Building the Kantorovich potential of four electrons on 8 sites of a simple cubic lattice

A finite lattice model has four electrons, at most one per site. The sites are A (0,0,0), B (1,0,0), C (1,1,0), D (1,2,0), E (0,0,1), F (1,0,1), G (1,1,1), H (1,2,1). The screened pair energy 100 exp(−r/3)/r is rounded to w = 72, 44, 32, 26, 21, 18 at squared distances r² = 1, 2, 3, 4, 5, 6. The mean occupations are ρ = A 0.8, B 0.4, C 0.3, D 0.2, E 0.9, F 0.8, G 0.4, H 0.2. A plan is a mixture of configurations (lists of occupied sites) with these means, and V is the least mean repulsion of any plan. No quantum state with these occupations has less.

The pair energies are
   B  C  D  E  F  G  H
A 72 44 21 72 44 32 18
B    72 26 44 72 44 21
C       72 32 44 72 44
D          18 21 44 72
E             72 44 21
F                72 26
G                   72

Given any potential u on the sites, call a configuration's repulsion minus its sum of u its net energy. If c is the lowest of the 70 net energies, averaging gives V ≥ c + Σ u_i ρ_i. Start from the Fermi–Amaldi potential, 3/4 of Σ_{j≠i} w_ij ρ_j, rounded: u = A 122, B 153, C 135, D 85, E 126, F 135, G 139, H 89. The lowest is BDEG, with c = 220 − 153 − 85 − 126 − 139 = −283, so V ≥ −283 + 511.1 = 228.1.

If every lowest configuration has at most k electrons in a set S, but ρ(S) > k, raising u on S by δ gains δ(ρ(S) − k), until a fuller configuration ties. Each step scans many sets for an S with a large gain. It lists the configurations that are lowest, then one that ties with them soonest and its present net energy.
1. S = AEF has ρ = 2.5 but gets 1 from BDEG. ACFH has 2 there, at 220 − 122 − 135 − 135 − 89 = −261, so δ = 22. Now u = (144, 153, 135, 85, 148, 157, 139, 89), c = −305, V ≥ 261.1.
2. S = ABCEFG has ρ = 3.6 but gets 3 from ACFH, BDEG. ABEG has 4 there, at 308 − 144 − 153 − 148 − 139 = −276, so δ = 29. Now u = (173, 182, 164, 85, 177, 186, 168, 89), c = −392, V ≥ 278.5.
3. S = EFGH has ρ = 2.3 but gets 2 from ABEG, ACEF, ACFH, BDEG. BEFH has 3 there, at 256 − 182 − 177 − 186 − 89 = −378, so δ = 14. Now u = (173, 182, 164, 85, 191, 200, 182, 103), c = −420, V ≥ 282.7.
4. S = ABDF has ρ = 2.2 but gets 2 from ABEG, ACEF, ACFH, BDEG, BEFH. ADFG has 3 there, at 234 − 173 − 85 − 200 − 182 = −406, so δ = 14. Now u = (187, 196, 164, 99, 191, 214, 182, 103), c = −448, V ≥ 285.5.
5. S = EFG has ρ = 2.1 but gets at most 2 from ABEG, ACEF, ACFH, ADFG, BDEG, BEFH. AEFG has 3 there, at 336 − 187 − 191 − 214 − 182 = −438, so δ = 10. Now u = (187, 196, 164, 99, 201, 224, 192, 103), c = −468, V ≥ 286.5.
6. S = ADEH has ρ = 2.1 but gets 2 from ABEG, ACEF, ADFG, AEFG, BDEG, BEFH. ADEF has 3 there, at 248 − 187 − 99 − 201 − 224 = −463, so δ = 5. Now u = (192, 196, 164, 104, 206, 224, 192, 108), c = −478, V ≥ 287.

The lowest configurations can now be mixed into ρ, and such a plan attains the bound:
probability | configuration | repulsion | sum of u
0.3 | ACEF | 44 + 72 + 44 + 32 + 44 + 72 = 308 | 786
0.2 | ABEG | 72 + 72 + 32 + 44 + 44 + 44 = 308 | 786
0.2 | BEFH | 44 + 72 + 21 + 72 + 21 + 26 = 256 | 734
0.1 | ADEF | 21 + 72 + 44 + 18 + 21 + 72 = 248 | 726
0.1 | ADFG | 21 + 44 + 32 + 21 + 44 + 72 = 234 | 712
0.1 | AEFG | 72 + 44 + 32 + 72 + 44 + 72 = 336 | 814
Hence V = 0.3·308 + 0.2·308 + 0.2·256 + 0.1·248 + 0.1·234 + 0.1·336 = 287, which is 53.62 below the mean field, Σ_{i<j} w_ij ρ_i ρ_j = 340.62. Relative to that 53.62, the gap was 110% initially, 48% after step 1, 8.0% after step 3 and 0.93% after step 5.

Other starting points would have given:
trial potential | u, rounded | lowest | V ≥ | gap
zero | 0, 0, 0, 0, 0, 0, 0, 0 | ADFH, BDEH | 202 | 159%
the Hartree potential Σ_{j≠i} w_ij ρ_j | 163, 203, 180, 114, 168, 180, 185, 119 | BDEG | 231.4 | 104%
the potential of ρ less the one unit of charge nearest the site (its own first) | 148, 160, 130, 65, 161, 166, 142, 67 | BDEG | 274.3 | 24%